Ground-state bootstrap of a chain of quartic oscillators

On the whole of ℝ⁴, with ħ = 1, H = ½(p_x² + p_y² + p_z² + p_w²) + V and
  V = 0.5(x² + y² + z² + w²) + (x⁴ + y⁴ + z⁴ + w⁴) + 0.25[(x − y)² + (y − z)² + (z − w)²] + 0.25(x + y + z + w).
Bound the ground energy E₀ on both sides.

Bounds, including derived ones, are rounded outwards (lower ones down, upper ones up). Widths and growth factors come from the printed numbers, and keep two significant digits.

Expanded, V = x⁴ + y⁴ + z⁴ + w⁴ + 0.75x² − 0.5xy + y² − 0.5yz + z² − 0.5zw + 0.75w² + 0.25x + 0.25y + 0.25z + 0.25w. The ground state is invariant under (x, y, z, w) → (w, z, y, x). The partial derivatives of V are
  V_x = 4x³ + 1.5x − 0.5y + 0.25
  V_y = 4y³ − 0.5x + 2y − 0.5z + 0.25
  V_z = 4z³ − 0.5y + 2z − 0.5w + 0.25
  V_w = 4w³ − 0.5z + 1.5w + 0.25
Stationarity, ⟨[H, O]⟩ = 0, gives
  O = xp_x: ⟨p_x²⟩ = 4⟨x⁴⟩ + 1.5⟨x²⟩ − 0.5⟨xy⟩ + 0.25⟨x⟩
  O = yp_y: ⟨p_y²⟩ = 4⟨y⁴⟩ − 0.5⟨xy⟩ + 2⟨y²⟩ − 0.5⟨yz⟩ + 0.25⟨y⟩
  O = p_x: 4⟨x³⟩ + 1.5⟨x⟩ − 0.5⟨y⟩ + 0.25 = 0
  O = p_y: 4⟨y³⟩ − 0.5⟨x⟩ + 2⟨y⟩ − 0.5⟨z⟩ + 0.25 = 0
  O = xp_y − yp_x: −4⟨x³y⟩ + 4⟨xy³⟩ − 0.5⟨x²⟩ + 0.5⟨xy⟩ − 0.5⟨xz⟩ + 0.5⟨y²⟩ + 0.25⟨x⟩ − 0.25⟨y⟩ = 0
  O = xp_z − zp_x: −4⟨x³z⟩ + 4⟨xz³⟩ − 0.5⟨xy⟩ + 0.5⟨xz⟩ − 0.5⟨xw⟩ + 0.5⟨yz⟩ + 0.25⟨x⟩ − 0.25⟨z⟩ = 0
So E₀ = ⟨ε⟩, with ε = 3x⁴ + 3y⁴ + 3z⁴ + 3w⁴ + 1.5x² − xy + 2y² − yz + 2z² − zw + 1.5w² + 0.375x + 0.375y + 0.375z + 0.375w.

Every state has ⟨O†O⟩ ≥ 0, and the ground state also has ⟨O†[H, O]⟩ ≥ 0, as O cannot lower its energy. For O = ∂_x + W, with a polynomial W, these are ⟨P⟩ ≥ 0 and ⟨N⟩ ≥ 0, where
  P = xV_x + W² − W_x, N = ½V_xx − 2WV_x + 0.5|∇W|², and likewise in the other variables.

From below:
  O = ∂_x + 0.12 + 1.6x − 0.15y − 0.01z − 0.13x² − 0.01y²: P₁ = 4.0169x⁴ + 0.0026x²y² + 0.0001y⁴ − 0.416x³ + 0.039x²y + 0.0026x²z − 0.032xy² + 0.003y³ + 0.0002y²z + 4.0288x² − 0.98xy − 0.032xz + 0.0201y² + 0.003yz + 0.0001z² + 0.894x − 0.036y − 0.0024z − 1.5856
  O = ∂_y + 0.13 − 0.15x + 1.8y − 0.14z − 0.01w − 0.01x² − 0.13y² − 0.01z²: P₂ = 0.0001x⁴ + 0.0026x²y² + 0.0002x²z² + 4.0169y⁴ + 0.0026y²z² + 0.0001z⁴ + 0.003x³ − 0.036x²y + 0.0028x²z + 0.0002x²w + 0.039xy² + 0.003xz² − 0.468y³ + 0.0364y²z + 0.0026y²w − 0.036yz² + 0.0028z³ + 0.0002z²w + 0.0199x² − 1.04xy + 0.042xz + 0.003xw + 5.2062y² − 1.004yz − 0.036yw + 0.017z² + 0.0028zw + 0.0001w² − 0.039x + 0.978y − 0.0364z − 0.0026w − 1.7831
  O = ∂_z + 0.13 − 0.01x − 0.14y + 1.8z − 0.15w − 0.01y² − 0.13z² − 0.01w²: P₃ = 0.0001y⁴ + 0.0026y²z² + 0.0002y²w² + 4.0169z⁴ + 0.0026z²w² + 0.0001w⁴ + 0.0002xy² + 0.0026xz² + 0.0002xw² + 0.0028y³ − 0.036y²z + 0.003y²w + 0.0364yz² + 0.0028yw² − 0.468z³ + 0.039z²w − 0.036zw² + 0.003w³ + 0.0001x² + 0.0028xy − 0.036xz + 0.003xw + 0.017y² − 1.004yz + 0.042yw + 5.2062z² − 1.04zw + 0.0199w² − 0.0026x − 0.0364y + 0.978z − 0.039w − 1.7831
  O = ∂_w + 0.12 − 0.01y − 0.15z + 1.6w − 0.01z² − 0.13w²: P₄ = 0.0001z⁴ + 0.0026z²w² + 4.0169w⁴ + 0.0002yz² + 0.0026yw² + 0.003z³ − 0.032z²w + 0.039zw² − 0.416w³ + 0.0001y² + 0.003yz − 0.032yw + 0.0201z² − 0.98zw + 4.0288w² − 0.0024y − 0.036z + 0.894w − 1.5856
  ε − 0.5P₁ − 0.5P₂ − 0.5P₃ − 0.5P₄ = 0.9915x⁴ − 0.0026x²y² − 0.0001x²z² + 0.99145y⁴ − 0.0026y²z² − 0.0001y²w² + 0.99145z⁴ − 0.0026z²w² + 0.9915w⁴ + 0.2065x³ − 0.0015x²y − 0.0027x²z − 0.0001x²w − 0.0036xy² − 0.0028xz² − 0.0001xw² + 0.2311y³ − 0.0003y²z − 0.0028y²w − 0.0003yz² − 0.0027yw² + 0.2311z³ − 0.0036z²w − 0.0015zw² + 0.2065w³ − 0.5244x² + 0.0086xy + 0.013xz − 0.003xw − 0.6217y² + 0.001yz + 0.013yw − 0.6217z² + 0.0086zw − 0.5244w² − 0.0512x − 0.0766y − 0.0766z − 0.0512w + 3.3687
This is 2.98 plus a sum of squares, whose exact Gram matrix has size 9.
Hence E₀ ≥ 2.98.

From above:
  O = ∂_x + 2.6x: N₅ = −20.8x⁴ − 1.8x² + 2.6xy − 1.3x + 4.13
  O = ∂_y + 2.6y: N₆ = −20.8y⁴ + 2.6xy − 4.4y² + 2.6yz − 1.3y + 4.38
  O = ∂_z + 2.6z: N₇ = −20.8z⁴ + 2.6yz − 4.4z² + 2.6zw − 1.3z + 4.38
  O = ∂_w + 2.6w: N₈ = −20.8w⁴ + 2.6zw − 1.8w² − 1.3w + 4.13
  −ε − 0.21N₅ − 0.21N₆ − 0.21N₇ − 0.21N₈ + 0.04V_x + 0.04V_y + 0.04V_z + 0.04V_w = 1.368x⁴ + 1.368y⁴ + 1.368z⁴ + 1.368w⁴ + 0.16x³ + 0.16y³ + 0.16z³ + 0.16w³ − 1.122x² − 0.092xy − 1.076y² − 0.092yz − 1.076z² − 0.092zw − 1.122w² − 0.062x − 0.062y − 0.062z − 0.062w − 3.5342
This is −4.6 plus a sum of squares, whose exact Gram matrix has size 9.
Hence E₀ ≤ 4.6.

Give weight 1 to x, y, z and w and weight 2 to each momentum. Both conditions, for all O up to a total weight, and stationarity, for products of two such O, form a semidefinite program in the moments. Its least and greatest ⟨H⟩ bound E₀, and its duals are checked exactly. The width between the bounds is relative to the zero-point energy, E₀ − min V ≈ 3.65.

constraints | free moments | lower | upper | width | seconds
⟨V⟩ with position moments only | 37 | −0.1141 | none | — | 0.02
weight 2, without ⟨O†[H, O]⟩ ≥ 0 | 33 | 3.02 | none | — | 0.06
weight 2 (19 operators) | 53 | 3.02 | 4.43 | 0.39 | 0.1
weight 3 (55 operators) | 205 | 3.5376 | 3.582 | 0.012 | 4

Trial states give E₀ ≤ 3.551 (Hartree product) and E₀ ≤ 3.5410 (15 oscillator states a variable).

With constraints left out at weight 3, each bound's distance from the opposite end of the best interval, [3.5376, 3.5410], grows by the factor in brackets:

restriction | lower | upper
no O above weight 2 mixes variables | 3.5372 (×1.1) | 3.584 (×1.0)
no O above weight 2 mixes three variables | 3.5376 (×1.0) | 3.582 (×1.0)
⟨O†[H, O]⟩ ≥ 0 only to weight 2, stationarity kept | 3.02 (×150) | 4.43 (×20)
no O of weight 3 acts on x or w | 3.27 (×80) | 4.03 (×11)
no O of weight 3 acts on y or z | 3.29 (×74) | 3.98 (×10)

The same constraints bound other means. The further columns are uncertified.

mean of | certified at weight 3 | a loose optimum at weight 2, without ⟨O†[H, O]⟩ ≥ 0 | Hartree product state
x | [−0.0742, −0.0643] | −0.054 | −0.068
y | [−0.0748, −0.0661] | −0.056 | −0.070
x² | [0.2439, 0.2511] | 0.31 | 0.25
y² | [0.2350, 0.2408] | 0.29 | 0.24
xy | [0.0157, 0.0211] | 0.028 | 0.0048
yw | [0.0034, 0.0087] | 0.0061 | 0.0048
x⁴ | [0.1712, 0.1776] | 0.098 | 0.17
p_x² | [1.035, 1.053] | 0.83 | 1.04

The covariance of x and y is in [0.0101, 0.0169], so they are correlated. The variance of y is at least 0.229, so the dipole sum rule makes its polarizability at least 4 × 0.229² ≥ 0.209. The harmonic approximation min V + ½Σω, with min V ≈ −0.114 and ω ≈ 1.24, 1.35, 1.59, 1.80, gives 2.876, which is provably too low.